20 + 1 unequal charges on the sphere S² with the inverse-cube repulsion 1/r³

21 classical particles lie on the unit sphere in ℝ³: 20 of kind A with charge q = 1 and 1 of kind B with charge q = 3. A pair at chord distance r has the energy qq′ times 1/r³. Enclose the lowest total energy E₀.

Bounds are rounded outwards (lower ones down, upper ones up). Unless stated otherwise, gaps come from the printed bounds, and shares of the gap are rounded so that they add up.

With t = x·y = 1 − r²/2, two unit charges have f(t) = 1/(2 − 2t)^(3/2). The zonal polynomials of S² are P₁ = t, P₂ = (3t² − 1)/2, P₃ = (5t³ − 3t)/2, P₄ = (35t⁴ − 30t² + 3)/8, … By the addition theorem, Σ_ij z_i z_j P_k(t_ij) ≥ 0 for any weights z.

First take z = q. Then any h = Σ c_k P_k ≤ f with c₁, c₂, … ≥ 0 gives E₀ ≥ [529c₀ − 29h(1)]/2, as Σq = 23 and Σq² = 29. That is the Delsarte–Yudin problem for M = 529/29 ≈ 18.241 equal particles. If their low multipoles vanished, a particle's partners would have Σ t^j = M⟨t^j⟩ − 1, with the uniform average ⟨t^j⟩, that is −1, 5.0805, −1, 2.6483, −1, 1.6059, … The best h of degree m touches f at the nodes t of their Gauss or Radau rule, with weights w, and proves 14.5 Σ w f. The table uses the unrounded t and w.
m | t (w) | f(t) | lower bound
1 | −0.058 (17.24) | 0.3249 | 81.2
2 | −1 (4.26), 0.251 (12.98) | 0.1250, 0.5457 | 110.4
3 | −0.610 (8.43), 0.470 (8.82) | 0.1731, 0.9154 | 138.1
4 | −1 (1.83), −0.357 (8.52), 0.561 (6.9) | 0.1250, 0.2237, 1.214 | 152.3
5 | −0.807 (4.35), −0.131 (7.26), 0.614 (5.64) | 0.1455, 0.2939, 1.473 | 160.4
6 | −1 (0.79), −0.691 (4.59), −0.056 (6.55), 0.626 (5.31) | 0.1250, 0.1608, 0.3259, 1.544 | 162.0

A single h touches f at the same t for all pairs, whatever their charges. Instead give pairs of the kinds a and b their own h_ab = c_ab + Σ G_k[a, b] P_k ≤ f. If the matrices G_k are positive semidefinite, each multipole term T_k = ½ Σ_ij q_i q_j G_k[a_i, a_j] P_k(t_ij) is nonnegative, and E is a constant plus Σ_pairs qq′(f − h_ab) + Σ T_k. A certificate of degree 4, checked in interval arithmetic, is
h_AA = 0.8679 + 1.652 P₁ + 1.491 P₂ + 0.989 P₃ + 0.407 P₄
h_AB = 0.7599 + 1.257 P₁ + 0.986 P₂ + 0.523 P₃ + 0.159 P₄
The lone B has no pair of its own, and G_k[B, B] = 0.957, 0.653, 0.277, 0.063. The G_k pass an exact positivity test, with determinants 0.00092, 0.0014, 0.00042, 0.00036. The constant is qq′c_ab for each pair, less ½q² Σ_k G_k[a, a] for each particle:
E₀ ≥ 190 × 0.8679 + 60 × 0.7599 − 10 × 4.539 − 4.5 × 1.95 = 156.33.

Semidefinite programs give the best certificates. The middle columns are the dual optimum's nearest shell with at least 0.05 partners, as t (partners), and are uncertified.
degree | A around A | A around B | lower bound | seconds
1 | −0.037 (19) | −0.123 (20) | 81.4 | 0.05
2 | 0.279 (14.3) | 0.162 (15.12) | 111.2 | 0.07
4 | 0.599 (7.49) | 0.436 (8.59) | 156.5 | 0.1
6 | 0.683 (5.24) | 0.51 (7.05) | 171.32 | 0.2
8 | 0.686 (5.1) | 0.546 (6.19) | 172.24 | 0.3
13 | 0.688 (5) | 0.547 (6.19) | 172.49 | 0.4
22 | 0.688 (5) | 0.547 (6.18) | 172.50 | 0.7

The best of 800 numerical descents (point group Cs) has its nearest pairs in these ranges (up to four in a row).
pairs | t (partners) | energy of all such pairs
A around A | 0.74 to 0.53 (5), 0.45 to 0.29 (0.8), 0.2 to −0.18 (6.2), −0.24 (0.4) | 142.10
A around B | 0.57 to 0.55 (6), 0.03 (2), −0.06 (2), −0.12 to −0.15 (3) | 32.07
So 172.50 ≤ E₀ ≤ 174.17. Relative to the upper bound, the gap is 7.0% with a single h of degree 6, and with matrices 53% at degree 1, 36% at 2, 10% at 4, 1.6% at 6, 1.1% at 8, 0.96% at 13 and 0.96% at 22.

From unrounded values, the last gap comes from f − h on AA pairs (44%), T₇ (20%), T₅ (8%), T₁₀ (6%) and other terms, each no larger (22% in all). In the degree-22 certificate, the top eigenvectors of G₁, G₂, …, times the charges, weight a B 2.06, 1.74, 1.38, 0.94, 0.43, −0.22, −1.37 times as much as an A, against the charge ratio 3.